Bounding an observable with 2-RDM conditions: 8 electrons in 7 orbitals of acetyl fluoride with its C1–C2 bond stretched to 1.75 Å

Acetyl fluoride (C₂H₃FO, SMILES CC(=O)F, with its heavy atoms numbered from the left), with its C1–C2 bond stretched from 1.48 to 1.75 Å. Bond lengths in Å: C2–O 1.18; C2–F 1.37. We keep 8 electrons in 7 localized RHF/6-31G orbitals, and freeze the other 24. Filled in the mean field: 1 = σ(C2–F), 2 = sp(O), 3 = π(C2–O), 4 = σ(C1–C2). Empty: 5 = σ*(C1–C2), 6 = π*(C2–O), 7 = σ*(C2–F).

H = Σ h_pq E_pq + ½ Σ (pq|rs)(E_pq E_rs − δ_qr E_ps), where E_pq = a_p†a_q + b_p†b_q, and a and b annihilate up and down electrons. Our bounds are for this finite model, defined by these rounded integrals, with h_pq = h_qp, (pq|rs) = (qp|rs) = (rs|pq) and all others zero. Repulsion integrals under 12 were replaced by their mean field. All energies are in millihartree.
h11 = −3994, h22 = −3887, h33 = −3646, h44 = −3288, h55 = −2537, h66 = −3291, h77 = −3022, h12 = 25, h14 = −169, h15 = −10, h17 = −205, h24 = 23, h25 = 4, h27 = 21, h36 = 111, h45 = 503, h47 = −24, h57 = −29
(11|11) = 896, (11|22) = 257, (11|33) = 337, (11|44) = 377, (11|55) = 364, (11|66) = 431, (11|77) = 687, (22|22) = 883, (22|33) = 598, (22|44) = 255, (22|55) = 258, (22|66) = 480, (22|77) = 337, (33|33) = 594, (33|44) = 344, (33|55) = 329, (33|66) = 528, (33|77) = 411, (44|44) = 627, (44|55) = 575, (44|66) = 433, (44|77) = 427, (55|55) = 581, (55|66) = 406, (55|77) = 407, (66|66) = 559, (66|77) = 493, (77|77) = 641
(15|15) = 17, (16|16) = 13, (17|17) = 175, (23|23) = 70, (26|26) = 49, (27|27) = 15, (34|34) = 14, (36|36) = 159, (37|37) = 12, (45|45) = 154, (46|46) = 36, (47|47) = 26, (56|56) = 26, (57|57) = 29, (67|67) = 28
(11|14) = 29, (11|15) = 50, (11|17) = −137, (11|27) = −17, (11|36) = 85, (11|45) = −94, (11|47) = 45, (11|57) = −59, (22|17) = 42, (22|25) = −29, (22|27) = 14, (22|36) = −204, (22|45) = −50, (22|47) = −14, (22|57) = 44, (33|17) = 64, (33|36) = −98, (33|45) = −83, (33|47) = −12, (33|57) = 34, (44|15) = −30, (44|17) = 72, (44|25) = 13, (44|36) = 96, (44|45) = −49, (44|47) = −15, (55|15) = −30, (55|17) = 60, (55|36) = 79, (66|14) = 17, (66|17) = 74, (66|45) = −118, (66|57) = 17, (77|14) = 23, (77|15) = 27, (77|17) = −14, (77|36) = 76, (77|45) = −121, (77|47) = 19, (77|57) = −18
(14|45) = −20, (14|47) = 14, (15|17) = −34, (16|46) = 12, (16|67) = 15, (17|36) = 22, (17|45) = −34, (17|57) = 28, (23|26) = −56, (34|46) = 22, (34|56) = −18, (35|46) = −17, (35|56) = 14, (36|45) = −38, (36|57) = −16, (37|67) = 14, (46|56) = −29, (46|67) = 14, (47|57) = −24

We want two-sided bounds on A = E41, the one-electron density matrix element between σ(C2–F) and σ(C1–C2), in the lowest singlet. Which conditions matter for it? The variational 2-RDM (two-electron reduced density matrix) lower bound, or bootstrap, is a semidefinite program. Its unknowns are the one- and two-body moments (expectation values), and it minimizes ⟨H⟩ under conditions that the true state meets. The moments that it finds, the minimizer, need not be those of any state. They can be taken real, and averaged over spin rotations and the changes of orbitals' signs that leave H unchanged. We start with the sum rules ⟨N⟩ = 8, ⟨E_pq N⟩ = 8⟨E_pq⟩ and ⟨S²⟩ = 0, and with ⟨O†O⟩ ≥ 0 for every O that removes two electrons (the P condition), adds two (Q) or moves one (G). To bound A, we minimize ⟨A⟩ or ⟨−A⟩ instead, with the ceiling ⟨H⟩ ≤ −18192.73, which is just above the energy of multireference CISD (up to two electrons moved from 2222000 or 2202020). We build several such CI states with the help of the exact eigenvector, and pick one with a small error. At each step we try further conditions, going on to larger ones, up to a limit, if none gains much. We shortlist them by their results, and from that list keep the cheapest that narrows the range at least three quarters as much as the best. Tables also give the gain in the energy bound.

For orbital 1, say, α1 = a1†a1, β1 = b1†b1, α1′ = 1 − α1, n1 = E11, m1 = 2 − n1, S1 is its spin, and z1, s1 and d1 project on zero, single and double occupation. A configuration lists the number of electrons in each orbital. We compare with a trial state, here the lowest singlet eigenvector, at −18193.427. Its main configurations, with their weights rounded down, are 2222000 94.4%, 2202020 2.8%, 2220200 1.2%, 0222002 0.51%, 2211110 0.32%, 2212010 0.19%. Numbers are computed in floating point unless they are called proved. Proved bounds are rounded outwards. Unproved energies and gains can be off by 1 in their last digit, as we round them so that they add up. Working uses the printed numbers, an expectation value given without working uses the unrounded moments, and a 0 may be a small number rounded.

The trial state has ⟨A⟩ = 0.0028. Adding λA to H, made Hermitian, would change its energy by λ⟨A⟩ − ½χλ² to second order, with χ = 0.0152 per hartree. So actual states with a small extra energy g can shift ⟨A⟩ by about √(2χg). P, Q and G bound the energy by −18198.936, which is g = 6.206 below the ceiling, and that suggests a range of ±0.0137. Diagonalizing H + λA for all λ shows that actual singlet states within that g shift it by −0.0137 and +0.0163 at most.

Step 1. The range is −0.0115 to 0.0204, a width of 0.0319. We always look at the end that is further from the trial state's value. Here that is the upper end, the minimizer of ⟨−A⟩. We show a few of the moments, rounded, in units of 10⁻⁴. We mostly pick ones that differ a lot from the trial state's, or that A or a test below depends on.
moment | meaning | trial state | minimizer
m4 | holes in σ(C1–C2) | 311 | 539
n5 | electrons in σ*(C1–C2) | 308 | 556
m1n7 | holes in σ(C2–F) times electrons in σ*(C2–F) | 241 | 356
E41 | an electron from σ(C2–F) to σ(C1–C2) | 28 | 204
E54² | a pair from σ(C1–C2) to σ*(C1–C2) | −2237 | −2898
E43E65 | electrons from π(C2–O) to σ(C1–C2) and from σ*(C1–C2) to π*(C2–O) | 319 | 474
E51E54 | electrons from σ(C2–F) to σ*(C1–C2) and from σ(C1–C2) to σ*(C1–C2) | 188 | 706
Against the trial state, the minimizer changes the terms of H that move no electrons by +30.57. Among the others, it saves most on moving a pair from σ(C1–C2) to σ*(C1–C2) (−10.18), then an electron from σ(C2–F) to σ(C1–C2) (−4.91), then a pair from σ(C2–F) to σ*(C2–F) (−4.07).
With K = n5 + n6 + n7 electrons excited, ⟨K(K − 1)⟩/⟨K⟩ would be 1 for double excitations alone. It is 1.04 in the trial state and 1.48 in the minimizer, whose excitations come in larger bunches.

In the first two steps we search separately for broken equations ⟨[H, E_pq]⟩ = 0, and may reserve a numbered test for one of them, even if other kinds of test promise more. To find the other numbered tests, we scan thousands of simple inequalities at the minimizer, and pick a few that it breaks, favouring short ones with a large estimated gain.

(1) An eigenstate's energy doesn't change to first order when σ(C1–C2) is rotated into σ(C2–F), so ⟨[H, E14]⟩ = 0. We write out the commutator's largest terms, with the moments as plain numbers, and add the others last.
⟨[H, E14]⟩ = ⟨−137 E51E54 − 433 E41 + 140 m4 − 211 E41n5 + 149 E71E74 − 140 m1 + 250 m4E41 + …⟩ = −137(0.0706) − 433(0.0204) + 140(0.0539) − 211(0.0277) + 149(0.0329) − 140(0.0242) + 250(0.0106) + 3.74 = −8.9, which is impossible.

Erdahl's T2 condition is ⟨O†O + OO†⟩ ≥ 0 for any sum O of products of a creator followed by two annihilators. The three-body terms cancel.
(2) This tests the amplitude for moving two electrons from π(C2–O) and σ*(C1–C2) to σ(C1–C2) and π*(C2–O) with the T2 operators u = b3†a3a6, v = b4†a3a5 and w = b4†a4a6, writing (u,v) for ⟨u†v + vu†⟩.
(u,u) = ⟨α3β3′α6 + α3′β3α6′⟩ = ⟨½ m3 − z3 + ⅔ S3·S6⟩ = ½(697) − 329 + ⅔(−21) = 5.5
(v,v) = ⟨α3β4′α5 + α3′β4α5′⟩ = ⟨½ m3 − ¼ m3m4 − ¼ m3n5 + ¼ m4n5 + ⅓ S3·S4 + ⅓ S3·S5 + ⅓ S4·S5⟩ = ½(697) − ¼(203) − ¼(213) + ¼(999) + ⅓(−11) + ⅓(3) + ⅓(−4) ≈ 490
(w,w) = ⟨α4β4′α6 + α4′β4α6′⟩ = ⟨½ m4 − z4 + ⅔ S4·S6⟩ = ½(539) − 235 + ⅔(−3) = 32.5
(u,v) = ⟨−a6†b4†b3a5⟩ = ⟨−⅓ E43E65 − ⅙ E63E45⟩ = −⅓(474) − ⅙(−214) ≈ −122
(u,w) = ⟨−a3†b4†b3a4⟩ = ⟨⅔ S3·S4⟩ = ⅔(−11) ≈ −7.3
(v,w) = ⟨a4†a6†a5a3⟩ = ⟨⅙ E43E65 − ⅙ E63E45⟩ = ⅙(474) − ⅙(−214) ≈ 115
For O = 3u + v − w, (O,O) = 9(5.5) + 490 + 32.5 + 6(−122) − 6(−7.3) − 2(115) ≈ −346, which is impossible. The trial state gives 54.

(3) An odd number of electrons in σ(C2–F), σ(C1–C2) and σ*(C2–F) leaves a net spin. With Y = m1 + m4 − n7 − 1 and T = S1 + S4 + S7, Y + 2Tz is odd, so its square is at least 1, and averaging over rotations gives 3Y² + 4T² ≥ 3.
⟨Y²⟩ = ⟨1 − m1 − m4 + 3 n7 + 2 z1 + 2 z4 + 2 d7 + 2 m1m4 − 2 m1n7 − 2 m4n7⟩ = 10000 − 242 − 539 + 3(201) + 2(88) + 2(235) + 2(93) + 2(66) − 2(356) − 2(92) = 9890
⟨T²⟩ = ⟨¾ s1 + ¾ s4 + ¾ s7 + 2 S1·S4 + 2 S1·S7 + 2 S4·S7⟩ = ¾(66) + ¾(69) + ¾(14) + 2(−29) + 2(−4) + 2(−6) ≈ 34
⟨3Y² + 4T² − 3⟩ = 3(9890) + 4(34) − 30000 = −194, which is impossible. The trial state gives 11.6.

T1 is like T2, but for products of three annihilators. Braces limit O to some orbitals. Three sets in braces give the orbitals for each of O's three factors. We can ask that a few orbitals have a positive reduced density matrix, with only the electron numbers and spins that the other orbitals can complete. Its higher moments are new unknowns, shared with any other condition on those orbitals. The Brillouin conditions are ⟨[H, E_pq]⟩ = 0, which holds in any eigenstate. The stability condition is ⟨[O†, [H, O]]⟩ ≥ 0 for every combination O of the E_pq, which keeps N and S and so can't lower the energy.
A condition's cost is its number of Lagrange multipliers: one for an equation or inequality, and r(r + 1)/2 for each spin block with r rows, which makes 3724 for P, Q and G.
To search for good orbitals for a type of condition, we estimate the gains of many choices for the end that we look at, solve with up to three of the most promising, and list the best for that end. Other candidates may just take the orbitals of a numbered test. In all we solve with 16 conditions, and list 9.
condition | cost | energy gain | least ⟨A⟩ | greatest ⟨A⟩ | width
(1) alone | 1 | 0.000 | −0.0104 | 0.0190 | 0.0294
(2) alone | 1 | 0.422 | −0.0111 | 0.0193 | 0.0304
Brillouin conditions | 21 | 0.000 | −0.0100 | 0.0188 | 0.0288
density matrix of {1,4,7} | 105 | 0.266 | −0.0108 | 0.0195 | 0.0303
density matrix of {1,4,5} | 105 | 0.494 | −0.0110 | 0.0191 | 0.0301
T1 on {3,4,5,6} | 220 | 1.748 | −0.0097 | 0.0185 | 0.0282
T2 on {1,4,5} | 423 | 0.235 | −0.0114 | 0.0198 | 0.0312
T2 on {1,4,5,7}†{3,6}{3,5,6} | 606 | 1.527 | −0.0096 | 0.0177 | 0.0273
stability condition | 1225 | 0.000 | −0.0115 | 0.0204 | 0.0319
The Brillouin conditions close 0% of the energy gap, and 10% of the range. We keep T1 on {3,4,5,6}.

Step 2. We look at the upper end, the minimizer of ⟨−A⟩.
moment | meaning | trial state | minimizer
m4 | holes in σ(C1–C2) | 311 | 492
m1n7 | holes in σ(C2–F) times electrons in σ*(C2–F) | 241 | 346
m3n6 | holes in π(C2–O) times electrons in π*(C2–O) | 1225 | 1296
E41 | an electron from σ(C2–F) to σ(C1–C2) | 28 | 185
E54² | a pair from σ(C1–C2) to σ*(C1–C2) | −2237 | −2700
⟨K(K − 1)⟩/⟨K⟩ is 1.39, against 1.04 in the trial state.

(4) An odd number of electrons in σ(C2–F), σ(C1–C2) and σ*(C2–F) leaves a net spin. With Y = m1 + m4 − n7 − 1 and T = S1 + 2 S2 + S4 + S7, Y + 2Tz is odd, so 3Y² + 4T² ≥ 3.
⟨Y²⟩ = ⟨1 − m1 − m4 + 3 n7 + 2 z1 + 2 z4 + 2 d7 + 2 m1m4 − 2 m1n7 − 2 m4n7⟩ = 9885
⟨T²⟩ = ⟨¾ s1 + 3 s2 + ¾ s4 + ¾ s7 + 4 S1·S2 + 2 S1·S4 + 2 S1·S7 + 4 S2·S4 + 4 S2·S7 + 2 S4·S7⟩ = 48
⟨3Y² + 4T² − 3⟩ = 3(9885) + 4(48) − 30000 = −153, which is impossible. The trial state gives 11.9.

(5) X = n6 − m2 − m3, the electrons in sp(O), π(C2–O) and π*(C2–O) less 4, takes integer values, so X² ≥ X.
⟨X⟩ = ⟨n6 − m2 − m3⟩ = 734 − 23 − 670 = 41
⟨X²⟩ = ⟨m2 + m3 + n6 + 2 z2 + 2 z3 + 2 d6 + 2 m2m3 − 2 m2n6 − 2 m3n6⟩ = 23 + 670 + 734 + 2(11) + 2(302) + 2(325) + 2(0) − 2(45) − 2(1296) = 21
⟨½X(X − 1)⟩ = ½(21) − ½(41) = −10, which is impossible. The trial state gives 6.3.

T2′ extends T2 by letting each of its two squares add its own single annihilators, on any of the same orbitals, to O.
We solve with 12 conditions, and list 8.
condition | cost | energy gain | least ⟨A⟩ | greatest ⟨A⟩ | width
(4) alone | 1 | 0.000 | −0.0097 | 0.0184 | 0.0281
Brillouin conditions | 21 | 0.004 | −0.0087 | 0.0173 | 0.0260
(5) for every choice of orbitals | 35 | 0.007 | −0.0097 | 0.0184 | 0.0281
T2′ on {1,4} | 81 | 0.000 | −0.0097 | 0.0180 | 0.0277
density matrix of {1,2,4,7} | 902 | 0.592 | −0.0083 | 0.0170 | 0.0253
density matrix of {1,4,5,7} | 902 | 1.392 | −0.0070 | 0.0142 | 0.0212
T1 on {1,3,4}{5,6,7}{4,5,6,7} | 1023 | 1.217 | −0.0076 | 0.0160 | 0.0236
stability condition | 1225 | 0.000 | −0.0097 | 0.0185 | 0.0282
We keep the density matrix of {1,4,5,7}.

Step 3. We look at the upper end, the minimizer of ⟨−A⟩.
moment | meaning | trial state | minimizer
n5 | electrons in σ*(C1–C2) | 308 | 446
m1m3 | holes in σ(C2–F) times holes in π(C2–O) | 12 | 146
m1n6 | holes in σ(C2–F) times electrons in π*(C2–O) | 14 | 182
E41 | an electron from σ(C2–F) to σ(C1–C2) | 28 | 142
E54² | a pair from σ(C1–C2) to σ*(C1–C2) | −2237 | −2572
⟨K(K − 1)⟩/⟨K⟩ is 1.40, against 1.04 in the trial state.

(6) This tests the amplitude for moving an electron from σ*(C1–C2) to σ*(C2–F) with the T2 operators u = E37a1, v = E35a1 and w = E37a4.
(u,u) = ⟨m1 − ½ m1m3 − ½ m1n7 + ½ m3n7 − 2 S3·S7⟩ = 37
(v,v) = ⟨m1 − ½ m1m3 − ½ m1n5 + ½ m3n5 − 2 S3·S5⟩ = 133
(w,w) = ⟨m4 − ½ m3m4 + ½ m3n7 − ½ m4n7 − 2 S3·S7⟩ = 423
(u,v) = ⟨−½ E75m1 + E73E35⟩ = 73
(u,w) = ⟨−E41 + ½ E41m3 + ½ E41n7⟩ = −124
(v,w) = ⟨½ E41E75⟩ = −15
For O = 4u − 2v + w, (O,O) = 16(37) + 4(133) + 423 − 16(73) + 8(−124) − 4(−15) = −553, which is impossible. The trial state gives 486.

(7) This tests the amplitude for moving an electron from σ*(C1–C2) to σ*(C2–F) with the T1 operators u = b1a5a6, v = b1a6a7 and w = b4a5a6.
(u,u) = ⟨β1α5α6 + β1′α5′α6′⟩ = ⟨½ m1 − ¼ m1n5 − ¼ m1n6 + ¼ n5n6 − ⅓ S1·S5 − ⅓ S1·S6 + ⅓ S5·S6⟩ = 63
(v,v) = ⟨β1α6α7 + β1′α6′α7′⟩ = ⟨½ m1 − ¼ m1n6 − ¼ m1n7 + ¼ n6n7 − ⅓ S1·S6 − ⅓ S1·S7 + ⅓ S6·S7⟩ = 17
(w,w) = ⟨β4α5α6 + β4′α5′α6′⟩ = ⟨½ m4 − ¼ m4n5 − ¼ m4n6 + ¼ n5n6 − ⅓ S4·S5 − ⅓ S4·S6 + ⅓ S5·S6⟩ = 15
(u,v) = ⟨a7†a5β1′ − a7†a5α6⟩ = ⟨⅓ E75m1 − ⅙ E75n6 − ⅙ E71E15 + ⅙ E65E76⟩ = −44
(u,w) = ⟨−b4†b1 + b4†b1α5 + b4†b1α6⟩ = ⟨−½ E41 + ⅓ E41n5 + ⅓ E41n6 + ⅙ E51E45 + ⅙ E61E46⟩ = −35
(v,w) = ⟨−a7†b1†b4a5⟩ = ⟨−⅓ E14E75 − ⅙ E74E15⟩ = 3
For O = u + v + w, (O,O) = 63 + 17 + 15 + 2(−44) + 2(−35) + 2(3) = −57, which is impossible. The trial state gives 47.

Doublet or quartet limits O to that spin.
We solve with 15 conditions, and list 9.
condition | cost | energy gain | least ⟨A⟩ | greatest ⟨A⟩ | width
(6) alone | 1 | 0.110 | −0.0069 | 0.0141 | 0.0210
(6) with any coefficients | 6 | 0.120 | −0.0069 | 0.0141 | 0.0210
(7) with any coefficients | 6 | 0.292 | −0.0066 | 0.0138 | 0.0204
Brillouin conditions | 21 | 0.006 | −0.0061 | 0.0134 | 0.0195
T1 on {2,3,4,6} | 220 | 0.113 | −0.0068 | 0.0140 | 0.0208
T2 on {5,6,7} | 423 | 0.152 | −0.0068 | 0.0139 | 0.0207
density matrix of {4,5,6,7} | 902 | 1.012 | −0.0050 | 0.0119 | 0.0169
stability condition | 1225 | 0.000 | −0.0070 | 0.0142 | 0.0212
doublet T2 on {1,3,4,6}†{3,4,5}{4,5,6} | 1596 | 0.504 | −0.0060 | 0.0134 | 0.0194
We keep the density matrix of {4,5,6,7}.

Step 4. We look at the upper end, the minimizer of ⟨−A⟩. The unit is now 10⁻⁵.
moment | meaning | trial state | minimizer
z2 | sp(O) empty | 55 | 97
m1n6 | holes in σ(C2–F) times electrons in π*(C2–O) | 139 | 2008
n6n7 | electrons in π*(C2–O) times electrons in σ*(C2–F) | 113 | 1810
E41 | an electron from σ(C2–F) to σ(C1–C2) | 281 | 1193
E54² | a pair from σ(C1–C2) to σ*(C1–C2) | −22369 | −24934
⟨K(K − 1)⟩/⟨K⟩ is 1.43, against 1.04 in the trial state.

(8) W = S2·S5 − 3 S2·S4 vanishes unless sp(O) has an unpaired electron. If only orbital 5 has one too, W ≥ −¾, and if only 4 has, W ≥ −¾. If both have, W is −½ in the quartet and ½ ± ½√13 in the doublets. So, rounding down, W ≥ −(11/8) s2.
⟨(11/8) s2 + S2·S5 − 3 S2·S4⟩ = (11/8)(11) + (−23) − 3(16) ≈ −56, which is impossible. The trial state gives 2.9.

(9) The spin of sp(O) can't pair fully with σ*(C1–C2) and σ*(C2–F) at once. They have spin j ≤ 1, and its product with a spin ½ is at least −(j + 1)/2. So S2·(S5 + S7) ≥ −s2.
⟨s2 + S2·S5 + S2·S7⟩ = 11 + (−23) + (−2) = −14, which is impossible. The trial state gives 1.

We solve with 26 conditions, and list 10. From a long list like this one we also drop some at random, but never the best of all for that end.
condition | cost | energy gain | least ⟨A⟩ | greatest ⟨A⟩ | width
(9) alone | 1 | 0.006 | −0.0050 | 0.0119 | 0.0169
Brillouin conditions | 21 | 0.009 | −0.0041 | 0.0113 | 0.0154
density matrix of {2,4,5} | 105 | 0.078 | −0.0048 | 0.0118 | 0.0166
density matrix of {2,5,7} | 105 | 0.024 | −0.0049 | 0.0119 | 0.0168
(8) for every choice of orbitals | 210 | 0.018 | −0.0049 | 0.0119 | 0.0168
T2′ on {2,3,6}†{3,6}{4,5} | 673 | 0.255 | −0.0044 | 0.0114 | 0.0158
T2 on {1,3,4,5,6}†{3,4,6}{1,3,5,6} | 6085 | 0.511 | −0.0039 | 0.0105 | 0.0144
all of T1 | 6958 | 0.688 | −0.0034 | 0.0100 | 0.0134
T2′ on {1,3,4,5,6}†{1,3,4,6}{3,5,6,7} | 13773 | 0.752 | −0.0032 | 0.0098 | 0.0130
T2 on {1,3,4,5,6}†{1,3,5,6}{1,3,4,6,7} | 14575 | 0.655 | −0.0034 | 0.0100 | 0.0134
We keep all of T1.

For comparison, we add whole conditions to P, Q and G in place of ours.
condition | cost | energy gap | width | width with the Brillouin conditions too
all of T1 | 6958 | 0.923 | 0.0154 | 0.0141
all of T2′ | 74781 | 0.071 | 0.0098 | 0.0089

For the conditions that we kept, the Lagrange multipliers write A and −A as constants plus terms with nonnegative expectation values (sum-of-squares certificates, too long to print). Rounding them and the trial state, checking in exact arithmetic and rounding the result outwards proves −0.0035 ≤ ⟨A⟩ ≤ 0.0101.